Temple's bound as a function of the coupling for a perturbed oscillator on the line

A particle on the line has H = −d²/dx² + V with V = x² + gP and P = x⁴ + 2x (ħ²/2m = 1). E₀ is its lowest energy. Enclose E₀ by explicit functions of a small g ≥ 0.

Bounds are rounded outwards (lower ones down, upper ones up). Percentage gaps come from the rounded numbers as printed.

At g = 0, φ = e^(−x²/2) has energy 1 and the next level is 3. As
  P + 5/4 = x⁴ + 2x + 5/4 = (x² − 1/2)² + (x + 1)² ≥ 0
the next level stays at or above 3 − 5g/4. Averaging over the normalized φ², x is Gaussian with mean 0 and variance 1/2, so ⟨x⟩ = 0, ⟨x²⟩ = 1/2, ⟨x³⟩ = 0, ⟨x⁴⟩ = 3/4, ⟨x⁵⟩ = 0, ⟨x⁶⟩ = 15/8, ⟨x⁷⟩ = 0, ⟨x⁸⟩ = 105/16, ⟨x⁹⟩ = 0, ⟨x¹⁰⟩ = 945/32, ⟨x¹¹⟩ = 0, ⟨x¹²⟩ = 10395/64, ⟨x¹³⟩ = 0, ⟨x¹⁴⟩ = 135135/128 and ⟨x¹⁶⟩ = 2027025/256. Then
  ⟨P⟩ = ⟨x⁴ + 2x⟩ = 3/4
  ⟨P²⟩ = ⟨x⁸ + 4x⁵ + 4x²⟩ = 105/16 + 2 = 137/16
so for g < 1, Temple's inequality puts E₀ between η = 1 + 3g/4 and η − 8g²/(2 − 2g).

The state ψ = (1 + gh)φ with h = −x⁴/8 − 3x²/8 − x + 9/32 has ⟨h⟩ = 0 and cancels the first order, leaving (H − η)ψ = g²Rφ with R = (P − 3/4)h = −x⁸/8 − 3x⁶/8 − 5x⁵/4 + 3x⁴/8 − 3x³/4 − 55x²/32 + 21x/16 − 27/128. Here
  ⟨h²⟩ = ⟨x⁸/64 + 3x⁶/32 + x⁵/4 + 9x⁴/128 + 3x³/4 + 101x²/128 − 9x/16 + 81/1024⟩ = 105/1024 + 45/256 + 27/512 + 101/256 + 81/1024 = 103/128
  ⟨R⟩ = ⟨−x⁸/8 − 3x⁶/8 − 5x⁵/4 + 3x⁴/8 − 3x³/4 − 55x²/32 + 21x/16 − 27/128⟩ = −105/128 − 45/64 + 9/32 − 55/64 − 27/128 = −37/16
  ⟨hR⟩ = ⟨x¹²/64 + 3x¹⁰/32 + 9x⁹/32 + 15x⁸/256 + 15x⁷/16 + 39x⁶/32 − 39x⁵/64 + 1563x⁴/1024 + 65x³/64 − 879x²/512 + 297x/512 − 243/4096⟩ = 10395/4096 + 2835/1024 + 1575/4096 + 585/256 + 4689/4096 − 879/1024 − 243/4096 = 525/64
  ⟨R²⟩ = ⟨x¹⁶/64 + 3x¹⁴/32 + 5x¹³/16 + 3x¹²/64 + 9x¹¹/8 + 219x¹⁰/128 − 45x⁹/64 + 1719x⁸/512 + 11x⁷/4 − 1971x⁶/512 + 1047x⁵/256 + 847x⁴/1024 − 537x³/128 + 5013x²/2048 − 567x/1024 + 729/16384⟩ = 2027025/16384 + 405405/4096 + 31185/4096 + 206955/4096 + 180495/8192 − 29565/4096 + 2541/4096 + 5013/4096 + 729/16384 = 38085/128
So the squared norm is N = 1 + 103g²/128, and the form of H − η is q = 525g³/64 − 37g²/16. With Δ = 2 − 2g, Temple's inequality reads (Δq − g⁴⟨R²⟩)/(ΔN − q) ≤ E₀ − η ≤ q/N while ΔN > q, that is
  (−37g²/8 + 673g³/32 − 40185g⁴/128)/(2 − 2g + 251g²/64 − 157g³/16) ≤ E₀ − η ≤ (525g³/64 − 37g²/16)/(1 + 103g²/128)
Both sides start with the second-order term −37g²/16.

At three couplings, the last bounds on E₀ and their gap as a share of the second-order term are
g | lower | upper | numerical (uncertified) | size of that term | gap
1/41 | 1.016983 | 1.017037 | 1.017022 | 0.00138 | 3.9%
1/16 | 1.03748 | 1.03987 | 1.03936 | 0.00903 | 26%
1/8 | 1.033 | 1.074 | 1.068 | 0.0361 | 114%